Is there a gap in a qubit chain with the moves 001 ↔ 010, 011 ↔ 111 and 100 ↔ 101?

Each site of an infinite chain has the states |0⟩, |1⟩, and H = Σhᵢ, where hᵢ acts on 3 consecutive sites as P₁ + P₂ + P₃ + 2P₄, with orthogonal projectors on
P₁: 2|001⟩ − |010⟩
P₂: |011⟩ − 2|111⟩
P₃: 3|100⟩ − |101⟩
P₄: |110⟩
Bound Δ, the infimum of the positive spectrum over all finite defects and domain walls between zero-energy states.

All bounds are rounded outwards (lower ones down, upper ones up). The percentage width comes from the printed bounds, as does the percentage after “at least”, which is rounded down.

Up to period 3, the repeating pattern on which no term acts is 0.

Upper bounds. H maps a finite defect in such patterns only to other shapes and positions of it, and any positive level among these is at least Δ (z is the Bloch phase per step, tried at ±1). A search of hundreds of defects for low levels gave this example:
- …000 10010101 000… reaches more than 1000 shapes. Keeping 3, 10, 40, 200, 1000 of them, always adding the narrowest neighbour (widths up to 8, 8, 8, 9, 11), and minimizing ⟨H²⟩/⟨H⟩, which ignores zero modes, gives Δ ≤ 3.68, 1.015, 0.988, 0.987, 0.986, the last at z = 1.

On 4 sites, h₁+h₂ splits the strings on which it acts into connected classes:
the 11 strings connected to 0001: eigenvalues 0, 0.0432, 0.172, 0.404, 0.647, …
0110 1110 (and 1 more with this spectrum): [[11,−2], [−2,14]]/5, eigenvalues 2, 3

On 5 sites, h₁+h₂+h₃ has these classes:
the 27 strings connected to 00001: eigenvalues 0.0941, 0.102, 0.255, 0.432, …
01100 01101 11100 11101: [[31,−3,−4,0], [−3,23,0,−4], [−4,0,37,−3], [0,−4,−3,29]]/10, eigenvalues 2, 3 (×2), 4

A short certificate, checked exactly, is M = 0.36{h₁,h₂} + 0.47{h₂,h₃} + 0.12{h₃,h₄} + 0.05{h₄,h₅} + 0.4{h₁,h₃} + 0.3{h₂,h₄} + 0.3{h₃,h₅} + 0.6{h₁,h₄} + 0.4{h₂,h₅} + {h₁,h₅} + ΣᵢΣ_P aᵢ(P) g(P) Pᵢ ≥ 0, where h = Σg(P) P:
projector | g | a₁, a₂, a₃, a₄, a₅ | g − Σa
P₁ | 1 | 0.1, 0.19, 0.22, 0.07, 0.01 | 0.41
P₂ | 1 | −1.55, −0.7, −0.2, 1.6, 1.44 | 0.41
P₃ | 1 | 0.1, 0.15, 0.3, 0.13, −0.09 | 0.41
P₄ | 2 | −0.15, −0.08, 1.2, 0.3, 0.32 | 0.41
The anticommutators have total weight 1 at each distance up to 4, as in H², and farther terms commute and have products ≥ 0. So the translates of M add up to at most H² − 0.41H, and Δ ≥ 0.41.

Lower bounds. Let εₘ be the least nonzero level of m consecutive terms with open ends. Terms more than 2 apart commute, so their products are ≥ 0, and ‖h‖ ≤ 2. Squaring the block and adding its translates, as Knabe did, then gives Δ ≥ (mεₘ − 2² × 2)/(m − 2), which no length below makes positive. More flexibly, a semidefinite program makes Σᵢⱼhᵢhⱼ/(m − |i − j|) − γΣhᵢ/m + Y⊗1 − 1⊗Y ≥ 0 on the block, where Y acts on the excited states of m − 1 terms, within each class of strings that they connect. Over all translates Y cancels and only distant products are missing, so H² ≥ γH and Δ ≥ γ.
m | largest matrix | εₘ ≥ | in the class of | unknowns in Y | γ | seconds
3 | 27 | 0.0940 | 00001 | 61 | fails (≈ −0.058) | 0.03
4 | 63 | 0.1501 | 000001 | 388 | 0.570 | 0.2
5 | 127 | 0.2568 | 0000001 | 2016 | 0.784 | 3
6 | 255 | 0.3106 | 00000001 | 8128 | 0.931 | 104

What mattered at m = 4. Each version of that inequality is limited by a worst block state (uncertified), whose products at distance 0, 1, … add up to about the best γ, in units of its energy. With Y = 0 it has 30, 30, 27, 13% of its energy on successive terms, whereas Y forces equal shares.
version | % of its energy in the leading parts of h | products by distance | γ
Y = 0 | P₁: 41, P₃: 28, P₄: 21, P₂: 10 | 1.207, −0.183, −1.688, 0.045 | none
no products beyond distance 2 | P₁: 61, P₄: 22, P₃: 16, P₂: 1 | 1.219, −0.294, −0.747 | 0.178
full | P₁: 71, P₄: 15, P₃: 14, the rest: <1 | 1.153, −0.158, −0.697, 0.272 | 0.570

So 0.931 ≤ Δ ≤ 0.986, a width of 5.6% of the upper bound. The level ε₆ ≤ 0.3107, with 8, 29, 18, 20, 16, 9% of its energy on successive terms, lies at least 66% below Δ: the ends put it inside the bulk gap.